A one-dimensional mixture of two Bose gases and one Fermi gas with contact repulsion

Spinless particles fill an infinite line, with ħ = 1, total density 1 and pair potentials λc δ(x − x′). We bound the ground-state energy per particle, E, at λ = 0.05, 0.2, 0.5 and 5.

Species | Density | Mass | c with A | c with B | c with C
A (boson) | 0.1 | 1 | 3 | 2 | 4
B (boson) | 0.5 | 2 | 2 | 4 | 3
C (fermion) | 0.4 | 1.25 | 4 | 3 | –

Bounds on E and e(γ) are rounded outwards (lower ones down, upper ones up). Gaps come from the printed numbers.

A Lieb–Liniger gas of density n, inverse mass μ and coupling g has the energy density μn³e(γ)/2, with γ = g/(μn). Here e rises from γ at weak coupling to π²/3, and is enclosed from its integral equation, at the unrounded γ. The lowest state of any symmetry is bosonic, so this is a lower bound for any set of species that share μ and g. Split H into such pieces, where the μ's of those that hold a species add to at most its 1/mass, and the g's of those that hold a pair to at most its λc. The pieces' energies add to a lower bound. Like fermions never meet, so their coupling counts as ∞.

λ | Piece | n | μ | g | γ | e(γ) ≥ | Energy
0.05 | ABC | 1 | 0.074 | 0.1 | 1.35 | 0.80009 | 0.02960
0.05 | AC | 0.5 | 0.0095 | 0.05 | 10.5 | 2.3466 | 0.00139
0.05 | BC | 0.9 | 0.034 | 0.05 | 1.63 | 0.91567 | 0.01135
0.05 | B | 0.5 | 0.392 | 0.05 | 0.255 | 0.20461 | 0.00501
0.05 | C | 0.4 | 0.6825 | ∞ | ∞ | 3.2898 | 0.07185
So E ≥ 0.1192. Unused coupling: AC 0.05.
0.2 | ABC | 1 | 0.24 | 0.4 | 1.67 | 0.9283 | 0.1114
0.2 | AC | 0.5 | 0.038 | 0.2 | 10.5 | 2.346 | 0.0056
0.2 | BC | 0.9 | 0.11 | 0.2 | 2.02 | 1.057 | 0.0424
0.2 | B | 0.5 | 0.15 | 0.2 | 2.67 | 1.260 | 0.0118
0.2 | C | 0.4 | 0.412 | ∞ | ∞ | 3.289 | 0.0434
So E ≥ 0.214. Unused coupling: AC 0.2.
0.5 | ABC | 1 | 0.34 | 1 | 2.94 | 1.336 | 0.2271
0.5 | AC | 0.5 | 0.095 | 0.5 | 10.5 | 2.346 | 0.0139
0.5 | BC | 0.9 | 0.14 | 0.5 | 3.97 | 1.577 | 0.0805
0.5 | B | 0.5 | 0.02 | 0.5 | 50.0 | 3.042 | 0.0038
0.5 | C | 0.4 | 0.225 | ∞ | ∞ | 3.289 | 0.0237
So E ≥ 0.349. Unused coupling: AC 0.5.
5 | ABC | 1 | 0.47 | 10 | 21.3 | 2.753 | 0.6470
5 | AC | 0.5 | 0.3 | 4.93 | 32.9 | 2.924 | 0.0548
5 | BC | 0.9 | 0.0277 | 5 | 201 | 3.225 | 0.0326
5 | A | 0.1 | 0.23 | 0.07 | 3.04 | 1.363 | 0.0002
5 | B | 0.5 | 0.0023 | 5 | 4350 | 3.286 | 0.0005
5 | C | 0.4 | 0.0023 | ∞ | ∞ | 3.289 | 0.0002
So E ≥ 0.735. Unused coupling: AC 5.07.

From above, a group of species shares one Lieb–Liniger wavefunction, with μ averaged over its particles and g over its pairs. Groups that overlap are independent, and add the mean field λc n n′ for each two of their species. Separate domains divide the line; n is then the density inside one, and its energy is weighted by its share.

λ | Group | Domain (share) | n | μ | g | γ | e(γ) ≤ | Energy
0.05 | A | 1 (1) | 0.1 | 1 | 0.15 | 1.50 | 0.8624 | 0.00043
0.05 | B | 1 (1) | 0.5 | 0.5 | 0.2 | 0.800 | 0.5372 | 0.01679
0.05 | C | 1 (1) | 0.4 | 0.8 | ∞ | ∞ | 3.290 | 0.08422
Mean field adds 0.04300, so E ≤ 0.1445.
0.2 | A | 1 (1) | 0.1 | 1 | 0.6 | 6.00 | 1.919 | 0.0010
0.2 | B | 1 (1) | 0.5 | 0.5 | 0.8 | 3.20 | 1.404 | 0.0439
0.2 | C | 1 (1) | 0.4 | 0.8 | ∞ | ∞ | 3.290 | 0.0842
Mean field adds 0.1720, so E ≤ 0.302.
0.5 | A | 1 (0.09) | 10/9 | 1 | 1.5 | 1.35 | 0.79955 | 0.0494
0.5 | B | 2 (0.91) | 50/91 | 0.5 | 2 | 7.28 | 2.0735 | 0.0782
0.5 | C | 2 (0.91) | 40/91 | 0.8 | ∞ | ∞ | 3.2899 | 0.1017
Mean field adds 0.3297, so E ≤ 0.559.
5 | A | 1 (0.11) | 10/11 | 1 | 15 | 16.5 | 2.626 | 0.1085
5 | B | 2 (0.45) | 10/9 | 0.5 | 20 | 36.0 | 2.954 | 0.4559
5 | C | 3 (0.44) | 10/11 | 0.8 | ∞ | ∞ | 3.290 | 0.4350
So E ≤ 1.000.

Method | λ = 0.05 | λ = 0.2 | λ = 0.5 | λ = 5
E ≥, pieces of one species (0.03 s per λ) | 0.1014 | 0.129 | 0.152 | 0.183
E ≥, pieces of up to two species (0.05 s) | 0.1156 | 0.198 | 0.309 | 0.593
E ≥, pieces of up to three species (0.06 s) | 0.1192 | 0.214 | 0.349 | 0.735
E ≤, all independent | 0.1445 | 0.302 | 0.583 | 4.484
E ≤, one group | 1.1022 | 1.103 | 1.103 | 1.103
E ≤, all apart | 0.2652 | 0.456 | 0.641 | 1.000
E ≤, best grouping | 0.1445 | 0.302 | 0.559 | 1.000
best gap/upper bound | 18% | 29% | 38% | 27%